Bounds along a uniform stretch of He₃⁴⁺ (isosceles triangle with apex angle 90°)

Two electrons move in the continuum around fixed nuclei: He(1) and He(3) are each a distance R from He(2), at an angle of 90°. In atomic units Ĥ = h₁ + h₂ + 1/r₁₂ + 10.8284…/R, with h = −∇²/2 − 2/r_He(1) − 2/r_He(2) − 2/r_He(3), and the last term of Ĥ is the Coulomb energy among the centres. The point group is C2v, with He(1) at (0, 0.71, −0.24)R, He(2) at (0, 0, 0.47)R and He(3) at (0, −0.71, −0.24)R. Enclose the lowest singlet and triplet at R = 0.8, 1.25 and 2, and the two-electron levels between those sizes.

Bounds are rounded outwards (lower ones down, upper ones up), with a²L rounded down and the tangents' coefficients up. Gaps come from the printed numbers.

Certified lower bounds on the lowest few levels of h are:

R | 1a₁ | 1b₂ | 2a₁ | 1b₁
0.8 | −7.368 | −4.863 | −4.103 | −3.391
1.25 | −5.598 | −4.367 | −3.894 | −2.857
2 | −4.169 | −3.677 | −3.545 | −2.269

The electrons' repulsion is positive, so filling those levels gives a lower bound, called bare. Bazley's bound restores part of the repulsion, by the Cauchy–Schwarz inequality 1/r₁₂ ≥ (Q r₁₂ Q)⁻¹ on a set Q of orbital pairs. Correlated Gaussians give the upper bound. If that lies below Bazley's bound ρ on the next level of the same symmetry (or a later one, if several are treated together), their residual, weighted by the inverse kinetic energy, gives a third lower bound (Temple and Lehmann). The lowest singlet has no node and so is totally symmetric, while for other spins the lower bounds are taken over every symmetry and Gaussians are tried in the likeliest. The leading configurations' weights are uncertified. These first tables omit the Coulomb energy among the centres, and give in brackets the gap to the upper bound as a share of the trial function's mean electron repulsion W.

R | lowest singlet found | W | bare | Bazley | ρ | best enclosure
0.8 | ¹A₁ (1a₁)² 98% | 1.328 | −14.736 | −13.387 (5.5%) | −10.3 | [−13.3138090, −13.3137980] (0.00083%)
1.25 | ¹A₁ (1a₁)² 96% | 0.960 | −11.196 | −10.188 (5.4%) | −8.487 | [−10.1361171, −10.1360949] (0.0023%)
2 | ¹A₁ (1a₁)² 83%, 1a₁ 2a₁ 11% | 0.609 | −8.338 | −7.615 (3.5%) | −6.986 | [−7.5936191, −7.5935454] (0.012%)

R | lowest triplet found | W | bare | Bazley | ρ | best enclosure
0.8 | ³B₂ 1a₁ 1b₂ over 99% | 0.876 | −12.231 | −11.344 (2.6%) | −8.909 | [−11.3216533, −11.3216375] (0.0018%)
1.25 | ³B₂ 1a₁ 1b₂ 99% | 0.661 | −9.965 | −9.294 (2.5%) | −7.618 | [−9.2772558, −9.2772369] (0.0029%)
2 | ³B₂ 1a₁ 1b₂ 98% | 0.453 | −7.846 | −7.381 (1.2%) | −6.802 | [−7.3757226, −7.3756754] (0.010%)

R | triplet − singlet with Bazley's bounds | with the best
0.8 | [1.9697980, 2.0653625] | [1.9921447, 1.9921715]
1.25 | [0.8420949, 0.9107631] | [0.8588391, 0.8588802]
2 | [0.2125454, 0.2393246] | [0.2178228, 0.2179437]

Scaling lengths by R turns R²Ĥ into a kinetic energy plus R times a fixed potential, so for the total energy R²E is concave. At each size a, adding the centres' unrounded energy gives totals L ≤ E ≤ U. Chords of a²L bound R²E from below, and the trial function, of kinetic energy T, gives the tangent a²T + a(U − T)R from above. U is raised by 0.0001, which covers the rounding of T for R ≥ a/2.

a | singlet [L, U] | T | a²L | tangent | halfway to the next size
0.8 | [0.2217, 0.2219] | 5.4930 | 0.1418 | 3.5156 − 4.2168R | E(1.025) ∈ [−1.03, −0.78]
1.25 | [−1.4734, −1.4732] | 3.7875 | −2.3022 | 5.9180 − 6.5758R | E(1.625) ∈ [−2.09, −1.80]
2 | [−2.1795, −2.1792] | 3.1900 | −8.7180 | 12.7600 − 10.7384R | —

a | triplet [L, U] | T | a²L | tangent | halfway to the next size
0.8 | [2.2138, 2.2140] | 6.6890 | 1.4168 | 4.2810 − 3.5800R | E(1.025) ∈ [0.21, 0.55]
1.25 | [−0.6146, −0.6143] | 4.8444 | −0.9604 | 7.5694 − 6.8233R | E(1.625) ∈ [−1.67, −1.33]
2 | [−1.9616, −1.9613] | 3.8333 | −7.8464 | 15.3332 − 11.5892R | —